Barta's bound for the XY model on a 16-site fragment of the triangular lattice

For 16 spins 1/2, H = Σ (−SᵢˣSⱼˣ − SᵢʸSⱼʸ) over 24 bonds: 1–2, 1–3, 2–3, 3–5, 3–6, 4–5, 4–8, 5–6, 5–8, 6–7, 6–9, 7–9, 8–10, 8–11, 9–12, 9–13, 10–11, 11–12, 11–14, 12–13, 12–14, 14–15, 14–16, 15–16. Bound the lowest energy E with total Sᶻ = 0, and the step from E to the lowest energy with Sᶻ = 1.

Bounds are rounded outwards (lower ones down, upper ones up) unless marked “about”, and the stars' minima are rounded down. Errors and the step's range come from the printed bounds.

Every exchange element is −1/2, though the graph has odd loops, so E ≥ min Hψ/ψ for any ψ > 0 on the 12,870 configurations with 8 spins down. If a counts antiparallel bonds, ψ = 1 has Hψ/ψ = −0.5a. As a is at most 16 and averages 24×2×8×8/(16×15) = 64/5, −8 ≤ E ≤ −6.400.

Take ψ = tᵃ with t = 1.16. Exchanging an antiparallel bond's spins adds −½t^(the change in a) to the diagonal energy. The worst configuration at each a:
a | configurations | down spins of the worst | Hψ/ψ
16 | 2302 | {1,3,4,6,9,10,12,15} | −½(14 + 2t⁻²) ≥ −7.744
14 | 4044 | {1,3,4,5,7,11,12,14} | −½(5t² + 8 + t⁻²) ≥ −7.736
12 | 3884 | {1,2,4,7,8,11,12,14} | −½(10t² + 2) ≥ −7.728
10 | 1904 | {1,2,7…12} | −½(2t⁴ + 6t² + 2) ≥ −6.848
8 | 624 | {1,2,8…13} | −½(4t⁴ + 4t²) ≥ −6.313
6 | 100 | {4…10,13} | −½(4t⁴ + 2t²) ≥ −4.967
4 | 12 | {1…5,8,10,11} | −½(4t⁴) ≥ −3.622
So E ≥ −7.744. Raising t worsens the row a = 14, and lowering it a = 16. Numerically, those values of a hold 36% and 53% of the true state's weight.

For comparison, a star of d bonds with Sᶻ = m has its lowest level at −Δ/4 − ½√((d+1)²/4 + (Δ² − 1)m²) if |m| ≤ (d − 1)/2, where Δ = 0 is the zz coupling. Its polarized states, at Δd/4, lie higher. H is half the sum of the stars of 2 and 4 bonds around every site, with the minima −½√(1.5² − 1×0.5²) and −½√(2.5² − 1×0.5²), so E ≥ ½(−8×0.708 − 8×1.225) = −7.732.

The eigenvector certifies −7.06827 ≤ E ≤ −7.06826. Barta's and Rayleigh's bounds, each optimized, with parameters counted after symmetry and errors relative to that upper end:
  tᵃ (1 parameter): −7.742 (9.5%) and −6.923 (2.1%)
  a factor per bond (7 parameters, 0.1 s): −7.427 (5.1%) and −7.017 (0.73%)
  + pairs at distance 2 (15 parameters, 0.1 s): −7.232 (2.3%) and −7.0600 (0.12%)
  + all pairs (25 parameters, 0.3 s): −7.134 (0.93%) and −7.06735 (0.013%)
Rayleigh's best t is about 1.252, and at its unrounded value Barta's bound is about −8.8.

With 7 spins down, such functions give [−7.056, −6.9703]. So by them alone the step lies between −7.056 + 7.06735 = 0.01135 and −6.9703 + 7.134 = 0.1637. That sector's eigenvector certifies [−6.97152, −6.97151], and the two eigenvectors narrow the difference to [0.09674, 0.09676].